Which solvable potential comes closest to the Hellmann pseudopotential?

In the continuum in three dimensions, H = −½∇² + V(r) in atomic units, with V(r) = −1/r + 20e^(−2r)/r. With n radial nodes, bound the levels (n = 1, ℓ = 0), (n = 0, ℓ = 2), (n = 1, ℓ = 1) and (n = 2, ℓ = 0) by pointwise comparison with solvable potentials. Errors, in brackets, are relative to the binding energy.

Bounds are rounded outwards (lower ones down, upper ones up). Errors and the gap come from the printed numbers.

Let U be V plus the centrifugal term. If U − W ≥ c everywhere, min–max puts each level above c plus W's level, and U − W ≤ c puts it below. Each c is proved in interval arithmetic, for rounded parameters. Only some of the forms tried are listed. On each side the last is the best, leaving aside any that barely improves on a simpler one. Errors are measured from the middle of the node count's interval.

For n = 1, ℓ = 0, U = −1/r + 20e^(−2r)/r, and a validated node count gives −0.06592 < E < −0.06591.
- The Morse form, W = ½[α²b²(e^(−2α(r − s)) − 2e^(−α(r − s)))], has the level ½[−α²(b − n − ½)²] if b > n + ½, on the whole line, which only lowers it. With α = 0.44, s = 2.78 and b = 1.74: W = 0.29307168[e^(−0.88(r − 2.78)) − 2e^(−0.44(r − 2.78))] and U − W ≥ −0.07608, tightest at r ≈ 2.1 and 10. Adding ½[−(0.44·0.24)²] ≈ −0.00558 gives E ≥ −0.0817 (24%).
- The pseudoharmonic form, W = ½[s(s − 1)/r² + b²r²], has the level ½[b(4n + 2s + 1)]. With s = 3.09 and b = 0.00888: W = 3.22905/r² + 0.0000394272r² and U − W ≤ −0.0698, tightest at r ≈ 25. Adding ½[0.00888·11.18] ≈ 0.04964 gives E ≤ −0.0201 (70%).
- The Kratzer form, W = ½[s(s − 1)/r² − b/r], has the level ½[−b²/(2n + 2s)²]. With s = 3.38 and b = 3.34: W = 4.0222/r² − 1.67/r and U − W ≤ 0.02791, tightest at r ≈ 0.55 and 12. Adding ½[−(3.34/8.76)²] ≈ −0.07269 gives E ≤ −0.0447 (32%).
The gap is 56%. This is how far the two best curves lie from U:
r | 2.4 | 7.9 | 11 | 15 | 20
probability inside r | 2% | 15% | 45% | 82% | 98%
Morse, below | 0.0114 | 0.0079 | 0.0007 | 0.0121 | 0.0264
Kratzer, above | 0.3785 | 0.0075 | 0.0002 | 0.0011 | 0.0045

For n = 0, ℓ = 2, U = −1/r + 20e^(−2r)/r + 3/r², and a validated node count gives −0.055152 < E < −0.055151.
- Morse, with α = 0.25, s = 6.21 and b = 1.1: W = 0.0378125[e^(−0.5(r − 6.21)) − 2e^(−0.25(r − 6.21))] and U − W ≥ −0.04682, tightest at r ≈ 4.8 and 12. Adding ½[−(0.25·0.6)²] ≈ −0.01125 gives E ≥ −0.0581 (5.3%).
- Coulomb, with s = 3 and b = 2: W = 3/r² − 1/r and U − W ≥ 0, tightest at r = ∞. Adding ½[−(2/6)²] ≈ −0.055556 gives E ≥ −0.05556 (0.74%).
- Pseudoharmonic, with s = 4.07 and b = 0.0228: W = 6.24745/r² + 0.00025992r² and U − W ≤ −0.13893, tightest at r ≈ 14. Adding ½[0.0228·9.14] ≈ 0.10420 gives E ≤ −0.0347 (37%).
- Kratzer, with s = 4.3 and b = 3.59: W = 7.095/r² − 1.795/r and U − W ≤ 0.03859, tightest at r ≈ 10. Adding ½[−(3.59/8.6)²] ≈ −0.08713 gives E ≤ −0.0485 (12%).

For n = 1, ℓ = 1, U = −1/r + 20e^(−2r)/r + 1/r², and a validated node count gives −0.04921 < E < −0.04920.
- Morse, with α = 0.31, s = 3.6 and b = 1.84: W = 0.16267808[e^(−0.62(r − 3.6)) − 2e^(−0.31(r − 3.6))] and U − W ≥ −0.05392, tightest at r ≈ 2.7 and 13. Adding ½[−(0.31·0.34)²] ≈ −0.00555 gives E ≥ −0.0595 (21%).
- Coulomb, with s = 2 and b = 2: W = 1/r² − 1/r and U − W ≥ 0, tightest at r = ∞. Adding ½[−(2/6)²] ≈ −0.05556 gives E ≥ −0.0556 (13%).
- Pseudoharmonic, with s = 3.45 and b = 0.00738: W = 4.22625/r² + 0.0000272322r² and U − W ≤ −0.06117, tightest at r ≈ 28. Adding ½[0.00738·11.9] ≈ 0.04391 gives E ≤ −0.0172 (65%).
- Kratzer, with s = 3.69 and b = 3.11: W = 4.96305/r² − 1.555/r and U − W ≤ 0.01944, tightest at r ≈ 14. Adding ½[−(3.11/9.38)²] ≈ −0.05496 gives E ≤ −0.0355 (28%).

For n = 2, ℓ = 0, U = −1/r + 20e^(−2r)/r, and a validated node count gives −0.03544 < E < −0.03543.
- Coulomb, with s = 1 and b = 2: W = −1/r and U − W ≥ 0, tightest at r = ∞. Adding ½[−(2/6)²] ≈ −0.05556 gives E ≥ −0.0556 (57%).
- The Pöschl–Teller form, W = ½[α²s(s − 1)/sinh²(αr) − α²b(b + 1) sech²(αr)], has the level ½[−α²(b − s − 2n)²] if b > s + 2n. With α = 0.14, s = 1 and b = 5.39: W = −0.33753258 sech²(0.14r) and U − W ≥ −0.04757, tightest at r ≈ 2.5 and 16. Adding ½[−(0.14·0.39)²] ≈ −0.00149 gives E ≥ −0.0491 (39%).
- Pöschl–Teller, with α = 0.024, s = 3.09 and b = 13.7: W = 0.0018599328/sinh²(0.024r) − 0.05800032 sech²(0.024r) and U − W ≤ 0.00008, tightest at r ≈ 34 and ∞. Adding ½[−(0.024·6.61)²] ≈ −0.01258 gives E ≤ −0.0125 (65%).
- Kratzer, with s = 3.32 and b = 2.68: W = 3.8512/r² − 1.34/r and U − W ≤ 0.00751, tightest at r ≈ 23. Adding ½[−(2.68/10.64)²] ≈ −0.03172 gives E ≤ −0.0242 (32%).

By these comparisons, the step from (n = 1, ℓ = 0) up to (n = 0, ℓ = 2) is between −0.011 and 0.034, which leaves their order open.